Positive operators on two qubits: is AB + BA ≥ 0?

X, Y, Z are Pauli matrices, and a string is a product of them. Show that A and B are nonnegative, and decide whether AB + BA ≥ 0, as it would be for numbers.
  (a) A = 3 − Z₁Z₂ − 2Y₁Y₂; B = 6 + X₁ + 4Y₁Y₂
  (b) A = 5 + 3Z₁Z₂ − 2Y₁Y₂; B = 4 − X₁ + 3Y₁Y₂
  (c) A = 2 + Z₁Z₂ + Y₁Y₂; B = 3 − 2X₁ + 2Y₁Y₂
  (d) A = 6 + 4Z₁Z₂ − 2Y₁Y₂; B = 2 + X₁ − Y₁Y₂

Bounds are rounded outwards (lower ones down, upper ones up).

(a) A sum Σ aP of mutually anticommuting strings squares to Σ a², so it is at least −√(Σ a²). Splitting the terms into such groups,
  −Z₁Z₂ − 2Y₁Y₂ ≥ −3 (term by term)
and A ≥ 0. Likewise
  X₁ + 4Y₁Y₂ ≥ −√(1 + 16) = −√17
and B ≥ 6 − √17 ≥ 1.87. If A and B commuted, that would settle it. But AB − BA = −2iY₁Z₂ + 4iZ₁Y₂.

Anticommuting pairs drop out of the symmetric product: AB + BA = 20 + 8X₁X₂ − 12Z₁Z₂ + 6X₁. The question is whether M = AB + BA = 20 + 2H is nonnegative, where H = 4X₁X₂ − 6Z₁Z₂ + 3X₁.

Take the state (unnormalized, with Z = 1 on ↑):
  4|↑↑⟩ + |↑↓⟩ − |↓↑⟩ − 4|↓↓⟩ on sites 1 and 2, with ⟨X₁⟩ = −8/17, ⟨X₁X₂⟩ = −1, ⟨Z₁Z₂⟩ = 15/17
This gives ⟨H⟩ = 4·(−1) − 6·(15/17) + 3·(−8/17) = −182/17 ≤ −10.7058. Then ⟨M⟩ = 20 + 2·(−182/17) = −24/17 ≤ −1.4117, so the inequality is false. M's least eigenvalue (uncertified) is about −1.416.

(b) Grouping the terms,
  3Z₁Z₂ − 2Y₁Y₂ ≥ −5 (term by term)
and A ≥ 0. Likewise
  −X₁ + 3Y₁Y₂ ≥ −√(1 + 9) = −√10
and B ≥ 4 − √10 ≥ 0.83. But AB − BA = −6iY₁Z₂ − 4iZ₁Y₂.

Now AB + BA = 28 − 18X₁X₂ + 24Z₁Z₂ + 14Y₁Y₂ − 10X₁. The question is whether M = AB + BA = 28 + 2H is nonnegative, where H = −9X₁X₂ + 12Z₁Z₂ + 7Y₁Y₂ − 5X₁.

Take the state:
  2|↑↑⟩ + 5|↑↓⟩ + 5|↓↑⟩ + 2|↓↓⟩ on sites 1 and 2, with ⟨X₁⟩ = 20/29, ⟨X₁X₂⟩ = 1, ⟨Y₁Y₂⟩ = 21/29, ⟨Z₁Z₂⟩ = −21/29
This gives ⟨H⟩ = −9 + 12·(−21/29) + 7·(21/29) − 5·(20/29) = −466/29 ≤ −16.0689. Then ⟨M⟩ = 28 + 2·(−466/29) = −120/29 ≤ −4.1379, so the inequality is false. M's least eigenvalue is about −4.142.

(c) Grouping the terms,
  Z₁Z₂ + Y₁Y₂ ≥ −2 (term by term)
and A ≥ 0. Likewise
  −2X₁ + 2Y₁Y₂ ≥ −√(4 + 4) = −2√2
and B ≥ 3 − 2√2 ≥ 0.17. But AB − BA = −4iY₁Z₂ + 4iZ₁Y₂.

Now AB + BA = 16 − 4X₁X₂ + 6Z₁Z₂ + 14Y₁Y₂ − 8X₁. The question is whether M = AB + BA = 16 + 2H is nonnegative, where H = −2X₁X₂ + 3Z₁Z₂ + 7Y₁Y₂ − 4X₁.

Take the state:
  |↑↑⟩ − 5|↑↓⟩ + 5|↓↑⟩ − |↓↓⟩ on sites 1 and 2, with ⟨X₁⟩ = 5/13, ⟨X₁X₂⟩ = −1, ⟨Y₁Y₂⟩ = ⟨Z₁Z₂⟩ = −12/13
This gives ⟨H⟩ = −2·(−1) + 3·(−12/13) + 7·(−12/13) − 4·(5/13) = −114/13 ≤ −8.7692. Then ⟨M⟩ = 16 + 2·(−114/13) = −20/13 ≤ −1.5384, so the inequality is false. M's least eigenvalue is about −1.541.

(d) Grouping the terms,
  4Z₁Z₂ − 2Y₁Y₂ ≥ −6 (term by term)
and A ≥ 0. Likewise
  X₁ − Y₁Y₂ ≥ −√(1 + 1) = −√2
and B ≥ 2 − √2 ≥ 0.58. But AB − BA = 8iY₁Z₂ + 4iZ₁Y₂.

Now AB + BA = 28 + 8X₁X₂ + 16Z₁Z₂ − 20Y₁Y₂ + 12X₁. The question is whether M = AB + BA = 28 + 4H is nonnegative, where H = 2X₁X₂ + 4Z₁Z₂ − 5Y₁Y₂ + 3X₁.

Take the state:
  |↑↑⟩ − 6|↑↓⟩ − 6|↓↑⟩ + |↓↓⟩ on sites 1 and 2, with ⟨X₁⟩ = −12/37, ⟨X₁X₂⟩ = 1, ⟨Y₁Y₂⟩ = 35/37, ⟨Z₁Z₂⟩ = −35/37
This gives ⟨H⟩ = 2 + 4·(−35/37) − 5·(35/37) + 3·(−12/37) = −277/37 ≤ −7.4864. Then ⟨M⟩ = 28 + 4·(−277/37) = −72/37 ≤ −1.9459, so the inequality is false. M's least eigenvalue is about −1.947.